Bosons at fillings 1, 3 and 10 of the n = 1 Landau level, above a metal gate

Spinless bosons on the infinite plane are confined to the n = 1 Landau level, with ν particles per flux quantum. Lengths are in magnetic lengths. A metal plane at distance 2 gives each charge an opposite image. The pair potential is v(r) = 1/r − 1/√(r² + 16), with transform v̂(k) = 2π(1 − exp(−4k))/k. The level's form factor is F = 1 − (1/2)x, with x = k². We bound ε, the least interaction energy per particle less the uniform mean field, in this projected model.

Bounds are rounded outwards: lower ones and their terms down, and upper ones (the trial states' energies) up. Gaps and percentages come from the printed numbers.

The guiding centres Rⱼ have a structure factor s = ⟨|Σⱼ exp(ik·Rⱼ)|²⟩/N ≥ 0, averaged over angles and without the mean density's peak. Write x = k² and [f] = ∫s f exp(−x/2) dx. A particle has on average aₘ = 2ν − 2(−1)ᵐ + [Lₘ] ≥ 0 partners of relative angular momentum m, with Laguerre's Lₘ(x). The statistics make aₘ = 0 for odd m. With U = (1 − (1/2)x)² v̂/(4π), ε = ε₀ + [U]/2, where ε₀ = −½∫U exp(−x/2) dx = −0.3618, rounded down. Since s ≥ 0, any W ≤ U has [W] ≤ [U]. A certificate is a W whose moment the constraints bound from below. Interval arithmetic proves each inequality for all x > 0.

ν = 1.
W = −0.051L₁ + 0.069L₂ + 0.004L₃ = 0.022 − 0.099x + 0.081x²/2 − 0.004x³/6 ≤ U

x | 0.5 | 1 | 2 | 2.8 | 4 | 7 | 10 | 17.2
U | 0.3742 | 0.1227 | 0 | 0.0477 | 0.2499 | 1.181 | 2.530 | 6.964
W | −0.0175 | −0.0372 | −0.0193 | 0.0477 | 0.2313 | 1.085 | 2.415 | 6.908

So [W] = 0.232 − 0.044ν + 0.069a₂, and ε ≥ −0.3618 + 0.0940 = −0.2678.

ν = 3.
W = −0.0346L₁ + 0.0411L₂ − 0.0072L₃ + 0.0013L₅ = 0.0006 − 0.0325x + 0.0325x²/2 − 0.0058x³/6 + 0.0065x⁴/24 − 0.0013x⁵/120 ≤ U

x | 0.5 | 1 | 2.2 | 4 | 7 | 10 | 15.7
U | 0.3742 | 0.1227 | 0.0034 | 0.2499 | 1.181 | 2.530 | 5.921
W | −0.0117 | −0.0164 | 0.0032 | 0.1270 | 0.7060 | 1.959 | 5.876

So [W] = 0.1632 − 0.0012ν + 0.0411a₂, and ε ≥ −0.3618 + 0.0798 = −0.2820.

ν = 10.
W = −0.011L₁ + 0.018L₂ − 0.016L₃ + 0.002L₅ = −0.007 + 0.013x − 0.01x²/2 − 0.004x³/6 + 0.01x⁴/24 − 0.002x⁵/120 ≤ U

x | 0.5 | 1 | 2 | 4 | 7 | 10 | 16.7
U | 0.3742 | 0.1227 | 0 | 0.2499 | 1.181 | 2.530 | 6.610
W | −0.0018 | 0.0007 | −0.0002 | 0.0119 | 0.3306 | 1.456 | 6.470

So [W] = 0.086 + 0.014ν + 0.018a₂, and ε ≥ −0.3618 + 0.1130 = −0.2488.

From above, a condensate with one vortex in each cell of area 2π has ε = νΣU(G²) exp(−G²/2), over nonzero reciprocal vectors. The triangular lattice's first shells, of six each, have G² = 4π/√3 times 1, 3 and 4, where U = 1.282, 10.47 and 16.94. The table sums all shells, unrounded, and its rectangular lattice is the best of 93 shapes tried.

State | ν = 1 | ν = 3 | ν = 10
triangular vortex lattice | 0.206 | 0.617 | 2.057
square vortex lattice | 0.188 | 0.564 | 1.878
rectangular vortex lattice, sides 1 : √7 | 0.053 | 0.159 | 0.528

Optimized lower bounds follow, first from the pair constraints up to a given m, and last with one group of them left out.

Constraints | ν = 1 | ν = 3 | ν = 10 | Time
s ≥ 0 alone | −0.362 | −0.362 | −0.362 | –
m ≤ 1 | −0.362 | −0.362 | −0.362 | 0.02 s
m ≤ 3 | −0.268 | −0.299 | −0.334 | 0.05 s
m ≤ 5 | −0.267 | −0.282 | −0.245 | 0.04 s
m ≤ 7 | −0.267 | −0.282 | −0.245 | 0.04 s
m ≤ 11 | −0.266 | −0.277 | −0.232 | 0.06 s
m ≤ 15 | −0.266 | −0.276 | −0.232 | 0.1 s
m ≤ 19 | −0.266 | −0.276 | −0.232 | 0.1 s
m ≤ 19 without the statistics' zeros | −0.362 | −0.362 | −0.362 | –
m ≤ 19 without aₘ ≥ 0 | −0.343 | −0.323 | −0.256 | –

With gaps relative to |ε₀|:
At ν = 1, −0.266 ≤ ε ≤ 0.053 (88%).
At ν = 3, −0.276 ≤ ε ≤ 0.159 (120%).
At ν = 10, −0.232 ≤ ε ≤ 0.528 (210%).

The first amplitudes at the relaxations' optima are uncertified, and 0 means under 0.0005.

m | 0 | 2 | 4 | 6
pseudopotential Vₘ | 0.400 | 0.264 | 0.0963 | 0.0574
ν = 1: aₘ with pair constraints | 2.29 | 0 | 9.99 | 4.76
in the best trial state | 3.26 | 2.02 | 5.52 | 7.21
ν = 3: aₘ with pair constraints | 10.45 | 0 | 20.56 | 19.57
in the best trial state | 9.77 | 6.05 | 16.55 | 21.64
ν = 10: aₘ with pair constraints | 40.10 | 0 | 53.48 | 69.97
in the best trial state | 32.56 | 20.17 | 55.16 | 72.12